A moment bootstrap for the t–J model on the square lattice with diagonal bonds at n = 5/8

Spin-½ electrons move on an infinite two-dimensional lattice, and the operators c are projected so that no site is doubly occupied. The bond vectors, in the lattice basis, are of two types:
  α (sides): (1,0), (0,1), with t = 1, J = 1.5
  β (diagonals): (1,1), (1,−1), with t = 0.25, J = 0.09
Each site has eight bonds.

  H = Σ_bonds [−t T_ij + J(S_i·S_j − (1/4) n_i n_j)],

with T_ij = Σ_σ (c†_iσ c_jσ + h.c.), n_i = n_i↑ + n_i↓ and S_i the spin at i. There are n = 5/8 electrons per site, and e is the ground-state energy per site. Which families of operators raise the lower bound on e most?

Bounds on e are rounded outwards (lower ones down, upper ones up), and a tiny safety margin can shift even round values. Gaps and percentages come from the rounded bounds.

For any operators O_a, the matrix ⟨O_a† O_b⟩ is positive semidefinite. The expectation values (moments) of a ground state averaged over the symmetries of H obey this. So the least energy of all symmetric moments that do, and that have the given density, is a lower bound, which a sum of squares certifies. Sites are named by position, so 10 is the site at (1,0). The equation of motion
  [c↑(11), H] = −0.25 [c↑(00) + c↑(02) + c↑(20) + c↑(22)] − [c↑(01) + c↑(10) + c↑(12) + c↑(21)] − 0.0225 [n(00) + n(02) + n(20) + n(22)] c↑(11) + 0.045([S(00) + S(02) + S(20) + S(22)]·σ c(11))↑ + 0.125 n(11) [c↑(00) + c↑(02) + c↑(20) + c↑(22)] − 0.25(S(11)·σ [c(00) + c(02) + c(20) + c(22)])↑ − 0.375 [n(01) + n(10) + n(12) + n(21)] c↑(11) + 0.75([S(01) + S(10) + S(12) + S(21)]·σ c(11))↑ + 0.5 n(11) [c↑(01) + c↑(10) + c↑(12) + c↑(21)] − (S(11)·σ [c(01) + c(10) + c(12) + c(21)])↑
suggests which O to try, with σ the Pauli matrices.

Positive density matrices on single bonds, kept throughout, give e ≥ −2.6701. At that optimum the amplitudes g = ⟨c†_i↑ c_j↑⟩ around a site have Σg² = 8 × 0.1875² ≈ 0.281, above Pauli's limit ⟨n↑⟩(1 − ⟨n↑⟩) = 0.313 × 0.687 ≈ 0.215. Operators are taken from windows: those of radius 0 to 3, counted in bonds, around the sites 00 01 02 10 11 hold 5, 19, 41 and 71 sites. Taking as O every c_i and c†_i in the largest window gives −2.3328. That optimum has Σg² = 4 × 0.116² + 4 × 0.069² ≈ 0.073. The site is empty, spin up or spin down with probabilities 0.375, 0.3125 and 0.3125, and Cauchy–Schwarz limits Σg² to 0.375 × 0.3125 ≈ 0.117. With windows of radius 0, 1, 2 and 3 this bound is −2.4593, −2.3473, −2.3362 and −2.3328.

Upper bounds come from trial states. Uncorrelated sites, filled at random, have energy −159/512. A Fermi sea with one fixed spin direction on each site in a quadrupled cell (a net spin of 0.06 per site, densities that differ by up to 0.56 on equivalent sites) gives e ≤ −0.9506. Separate strips holding 13/16 of the bonds, in matrix-product states of bond dimension 120, give e ≤ −1.3786. A gap is the distance from a lower bound to −1.3786, relative to the energy −159/512 + 1.3786 ≈ 1.0681 gained over the uncorrelated sites.

Each round now tries every remaining family and keeps the best. One-site operators fill the window of radius 1, and the others that of radius 0, which has 8 bonds. Here a pair i, j is a bond; a triple i, j, k is any three connected sites; l is two bonds from i; ñ_i = n_i − 2/3. Adjoints and all spin components are included. The 4-site ρ is the density matrix of the sites 00 01 10 11. Each entry is the rise of the rounded lower bound, in percent of the distance 0.9542 from −2.3328 to the upper bound, and 0 stands for anything under 0.05.
family | new moments at first | round 1 | round 2 | round 3 | round 4
{n_i, S_i, c†_i c_j} | 86 | 31.6 | 1.9 | 0 | 0
c_i c_j | 23 | 0 | 0 | 0 | 0
ñ_i c_j | 128 | 5.3 | 4.2 | kept | kept
S_i c_j | 149 | 58.9 | kept | kept | kept
S_i S_j | 20 | 9.2 | 0 | 0 | 0
ñ_i ñ_j | 11 | 0 | 0 | 0 | 0
ñ_i ñ_j c_k | 540 | 0.6 | 0.6 | 0.5 | 0.3
c†_i c_l | 4 | 0 | 0 | 0 | 0
S_i c_l | 114 | 0 | 1.6 | 1.6 | kept
S_i S_l | 5 | 0 | 0 | 0 | 0
4-site ρ | 22 | 33.6 | 0.6 | 0.1 | 0
Once S_i c_j is in, the gain from S_i c_l grows from 0% to 1.6%. Most of what 4-site ρ offered in round 1 is also supplied by S_i c_j. Most of what {n_i, S_i, c†_i c_j} offered in round 1 is also supplied by S_i c_j.

In the ladder each row adds to those above it. The last columns are some uncertified means at one optimum. Sums and limits use their unrounded values.
added | moments | largest matrix | seconds for this solve alone | lower bound | gap | T_ij on α | S_i·S_j on α | n_i n_j on α | T_ij on β | S_i·S_j on β | Σg² | its Cauchy–Schwarz limit
bonds only | 7 | 2 | <0.1 | −2.6701 | 121% | 0.750 | −0.188 | 0.250 | 0.750 | −0.188 | 0.281 | 0.117
c_i | 48 | 71 | 0.1 | −2.3328 | 89% | 0.465 | −0.294 | 0.392 | 0.275 | −0.366 | 0.073 | 0.117
S_i c_j | 197 | 87 | 0.2 | −1.7705 | 37% | 0.390 | −0.184 | 0.425 | 0.208 | 0.035 | 0.049 | 0.117
ñ_i c_j | 355 | 103 | 0.4 | −1.7300 | 33% | 0.402 | −0.172 | 0.392 | 0.204 | 0.026 | 0.051 | 0.117
S_i c_l | 468 | 107 | 0.6 | −1.7150 | 31% | 0.402 | −0.168 | 0.390 | 0.198 | 0.015 | 0.050 | 0.117
ñ_i ñ_j c_k | 1026 | 134 | 2 | −1.7117 | 31% | 0.403 | −0.167 | 0.387 | 0.200 | 0.013 | 0.051 | 0.117
all the others at once | 1137 | 134 | 3 | −1.7026 | 30% | 0.413 | −0.158 | 0.379 | 0.208 | 0.014 | 0.053 | 0.117
A spin with eight neighbours has Σ_j S_i·S_j ≥ −2.5. In the row 'c_i', a site holds a spin with probability 0.625, which allows −1.563, yet the sum is −2.640. The later rows respect this to 0.01.

From the bound −1.7117 after round 4, leaving out S_i c_j costs 0.5556; c_i costs 0.2535; ñ_i c_j costs 0.0345; S_i c_l costs 0.0134; ñ_i ñ_j c_k costs 0.0033.

The gap 0.3240 of the best bound splits among the terms of H by the difference of their uncertified means:
term | coefficient per site | mean in the bound | in the best trial state | part of the gap
T_ij on α bonds | −2 | 0.4129 | 0.3321 | 0.1616
S_i·S_j on α bonds | 3 | −0.1579 | −0.1097 | 0.1446
T_ij on β bonds | −0.5 | 0.2079 | 0.1753 | 0.0163
Three smaller terms, not listed, make up 0.0015.

Result: −1.7026 ≤ e ≤ −1.3786, a gap of 30%. The best mean-field energy found, −0.9506, is too high by 0.4280 to 0.7520.